The spectral gap from a supersymmetric partner

(a) On the line let W = −3e^(−x) − 1 + (1/4)e^x and H₋ = −d²/dx² + W² − W′. Its gap Δ is the slowest relaxation rate of the diffusion dX = −2W(X)dt + √2·dB. Bound Δ.
(b) As in (a), with W = −3e^(−x) − 1 + (1/2)e^x.
(c) As in (a), with W = −3e^(−x) − 1 + (3/2)e^x.

Bounds are rounded outwards (lower ones down, upper ones up). Percentages come from the rounded numbers as printed.

(a) With Q = d/dx + W, H₋ = Q†Q annihilates the normalizable exp(−∫W). QQ† has the same spectrum without that zero, so Δ is the lowest level of H = QQ† = −d²/dx² + V, with V = W² + W′. Put y = e^(−x) > 0, so that y′ = −y and V = 9y² + 9y − 1/2 − 1/(4y) + 1/(16y²).

As H = H₋ + 2W′ and
  y(2W′ − 17/5) = 6y² − 17y/5 + 1/2 = 6(y − 17/60)² + 11/600 ≥ 0
the Bakry–Émery bound is Δ ≥ 17/5 = 3.4.

For real w(x), integrating ‖ψ′ + wψ‖² by parts gives H = A†A + U, with A = d/dx + w and U = V + w′ − w². As A†A ≥ 0, Δ ≥ inf U, and a number lies under U if the difference can be written with no negative term.

With w = ky + b + a/y, U = (9 − k²)y² + (−2bk − k + 9)y − 2ak − b² − 1/2 + (−2ab + a − 1/4)/y + (1/16 − a²)/y², and inf U is largest near a = 0.250, b = −0.649 and k = −3.00. For w = −3y − 2/3 + 1/(4y),
  w′ = 3y + 1/(4y) and w² = 9y² + 4y − 19/18 − 1/(3y) + 1/(16y²)
  U = 8y + 5/9 + 1/(3y)
  y(U − 19/5) = 8y² − 146y/45 + 1/3 = 8(y − 73/360)² + 71/16200 ≥ 0
so Δ ≥ 19/5 = 3.8.

No orthogonality is needed for an upper bound on the partner. Take ψ = φ = y³ e^(−13y), so that ψ′/φ = 13y − 3. Averaging over the normalized φ², ⟨yⁿ⁺¹⟩/⟨yⁿ⟩ = (n + 6)/26, so ⟨1/y²⟩ = 169/5, ⟨1/y⟩ = 26/5, ⟨y⟩ = 3/13 and ⟨y²⟩ = 21/338. Then
  kinetic = ⟨169y² − 78y + 9⟩ = 21/2 − 18 + 9 = 3/2
  potential = ⟨9y² + 9y − 1/2 − 1/(4y) + 1/(16y²)⟩ = 189/338 + 27/13 − 1/2 − 13/10 + 169/80 = 7973/2704
and Δ ≤ 3/2 + 7973/2704 = 12029/2704 < 4.45.

So 3.80 ≤ Δ ≤ 4.45, a gap of 15% of Δ itself. Numerically (uncertified) Δ ≈ 4.210. On the same scale the lower bounds 3.40 and 3.80 miss it by 19% and 9.7%, and the upper by 5.7%.

(b) Put y = e^(−x) > 0, so that y′ = −y and V = 9y² + 9y − 2 − 1/(2y) + 1/(4y²).

As H = H₋ + 2W′ and
  y(2W′ − 39/8) = 6y² − 39y/8 + 1 = 6(y − 13/32)² + 5/512 ≥ 0
the Bakry–Émery bound is Δ ≥ 39/8 > 4.87.

With w = ky + b + a/y, U = (9 − k²)y² + (−2bk − k + 9)y − 2ak − b² − 2 + (−2ab + a − 1/2)/y + (1/4 − a²)/y², and inf U is largest near a = 0.500, b = −0.718 and k = −3.00. For w = −3y − 2/3 + 1/(2y),
  w′ = 3y + 1/(2y) and w² = 9y² + 4y − 23/9 − 2/(3y) + 1/(4y²)
  U = 8y + 5/9 + 2/(3y)
  y(U − 31/6) = 8y² − 83y/18 + 2/3 = 8(y − 83/288)² + 23/10368 ≥ 0
so Δ ≥ 31/6 > 5.16.

Take ψ = φ = y⁴ e^(−12y), so that ψ′/φ = 12y − 4. Averaging over the normalized φ², ⟨yⁿ⁺¹⟩/⟨yⁿ⟩ = (n + 8)/24, so ⟨1/y²⟩ = 96/7, ⟨1/y⟩ = 24/7, ⟨y⟩ = 1/3 and ⟨y²⟩ = 1/8. Then
  kinetic = ⟨144y² − 96y + 16⟩ = 18 − 32 + 16 = 2
  potential = ⟨9y² + 9y − 2 − 1/(2y) + 1/(4y²)⟩ = 9/8 + 3 − 2 − 12/7 + 24/7 = 215/56
and Δ ≤ 2 + 215/56 = 327/56 < 5.84.

So 5.16 ≤ Δ ≤ 5.84, a gap of 12% of Δ itself. Numerically (uncertified) Δ ≈ 5.601. On the same scale the lower bounds 4.87 and 5.16 miss it by 13% and 7.9%, and the upper by 4.3%.

(c) Put y = e^(−x) > 0, so that y′ = −y and V = 9y² + 9y − 8 − 3/(2y) + 9/(4y²).

As H = H₋ + 2W′ and
  y(2W′ − 42/5) = 6y² − 42y/5 + 3 = 6(y − 7/10)² + 3/50 ≥ 0
the Bakry–Émery bound is Δ ≥ 42/5 = 8.4.

With w = ky + b + a/y, U = (9 − k²)y² + (−2bk − k + 9)y − 2ak − b² − 8 + (−2ab + a − 3/2)/y + (9/4 − a²)/y², and inf U is largest near a = 1.50, b = −0.813 and k = −3.00. For w = −3y − 3/4 + 3/(2y),
  w′ = 3y + 3/(2y) and w² = 9y² + 9y/2 − 135/16 − 9/(4y) + 9/(4y²)
  U = 15y/2 + 7/16 + 9/(4y)
  y(U − 69/8) = 15y²/2 − 131y/16 + 9/4 = (15/2)(y − 131/240)² + 119/7680 ≥ 0
so Δ ≥ 69/8 > 8.62.

Take ψ = φ = y⁵ e^(−8y), so that ψ′/φ = 8y − 5. Averaging over the normalized φ², ⟨yⁿ⁺¹⟩/⟨yⁿ⟩ = (n + 10)/16, so ⟨1/y²⟩ = 32/9, ⟨1/y⟩ = 16/9, ⟨y⟩ = 5/8 and ⟨y²⟩ = 55/128. Then
  kinetic = ⟨64y² − 80y + 25⟩ = 55/2 − 50 + 25 = 5/2
  potential = ⟨9y² + 9y − 8 − 3/(2y) + 9/(4y²)⟩ = 495/128 + 45/8 − 8 − 8/3 + 8 = 2621/384
and Δ ≤ 5/2 + 2621/384 = 3581/384 < 9.33.

So 8.62 ≤ Δ ≤ 9.33, a gap of 7.8% of Δ itself. Numerically (uncertified) Δ ≈ 9.125. On the same scale the lower bounds 8.40 and 8.62 miss it by 7.9% and 5.5%, and the upper by 2.2%.